Barta's bound for the XY model on an 8-site fragment of the square lattice

For 8 spins 1/2, H = Σ (SᵢˣSⱼˣ + SᵢʸSⱼʸ) over 9 bonds: 1–2, 2–3, 2–6, 3–4, 3–7, 4–5, 4–8, 6–7, 7–8. Bound the lowest energy E with total Sᶻ = 0, and the step from E to the lowest energy with Sᶻ = 1.

Bounds are rounded outwards (lower ones down, upper ones up) unless marked “about”. Errors and the step's range come from the printed bounds.

Rotating the sublattice {2,4,7} by π about z (Marshall) makes every exchange element −1/2, so E ≥ min Hψ/ψ for any ψ > 0 on the 70 configurations with 4 spins down. If a counts antiparallel bonds, ψ = 1 has Hψ/ψ = −0.5a. As a is at most 8 and averages 9×2×4×4/(8×7) = 36/7, −4 ≤ E ≤ −2.571.

Take ψ = tᵃ with t = 1.13. Exchanging an antiparallel bond's spins adds −½t^(the change in a) to the diagonal energy. The worst configuration at each a:
a | configurations | down spins of the worst | Hψ/ψ
8 | 4 | {1,2,4,7} | −½(t⁻¹ + 2t⁻² + 3t⁻³ + 2t⁻⁴) ≥ −2.879
7 | 8 | {1,3,4,6} | −½(t + 2 + t⁻¹ + 2t⁻² + t⁻³) ≥ −3.138
6 | 12 | {1,3,5,7} | −½(2t + 4) ≥ −3.130
5 | 24 | {2,3,4,6} | −½(2t² + 2t + 1) ≥ −2.907
4 | 14 | {1,2,3,4} | −½(t⁴ + t³ + t + 1) ≥ −2.602
3 | 8 | {1,2,5,6} | −½(t⁴ + t³ + t²) ≥ −2.176
So E ≥ −3.138. Raising t worsens the row a = 6, and lowering it a = 7. Numerically, those values of a hold 26% and 21% of the true state's weight.

For comparison, a star of d bonds with Sᶻ = m has its lowest level at −Δ/4 − ½√((d+1)²/4 + (Δ² − 1)m²) if |m| ≤ (d − 1)/2, where Δ = 0 is the zz coupling. Its polarized states, at Δd/4, lie higher. H is the sum of the stars of 3 bonds around {2,4,7}, with the minima −4/4, so E ≥ −3×1 = −3.

The eigenvector certifies −2.77953 ≤ E ≤ −2.77952. Barta's and Rayleigh's bounds, each optimized, with parameters counted after symmetry and errors relative to that upper end:
  tᵃ (1 parameter): −3.133 (13%) and −2.741 (1.4%)
  a factor per bond (5 parameters): −2.940 (5.8%) and −2.764 (0.56%)
  + pairs at distance 2 (10 parameters): −2.811 (1.1%) and −2.7779 (0.058%)
  + all pairs (11 parameters): −2.805 (0.92%) and −2.7784 (0.040%)
Rayleigh's best t is about 1.195, and at its unrounded value Barta's bound is about −3.20.

With 3 spins down, such functions give [−2.701, −2.6547]. So by them alone the step lies between −2.701 + 2.7784 = 0.0774 and −2.6547 + 2.805 = 0.1503. That sector's eigenvector certifies [−2.65655, −2.65654], and the two eigenvectors narrow the difference to [0.12297, 0.12299].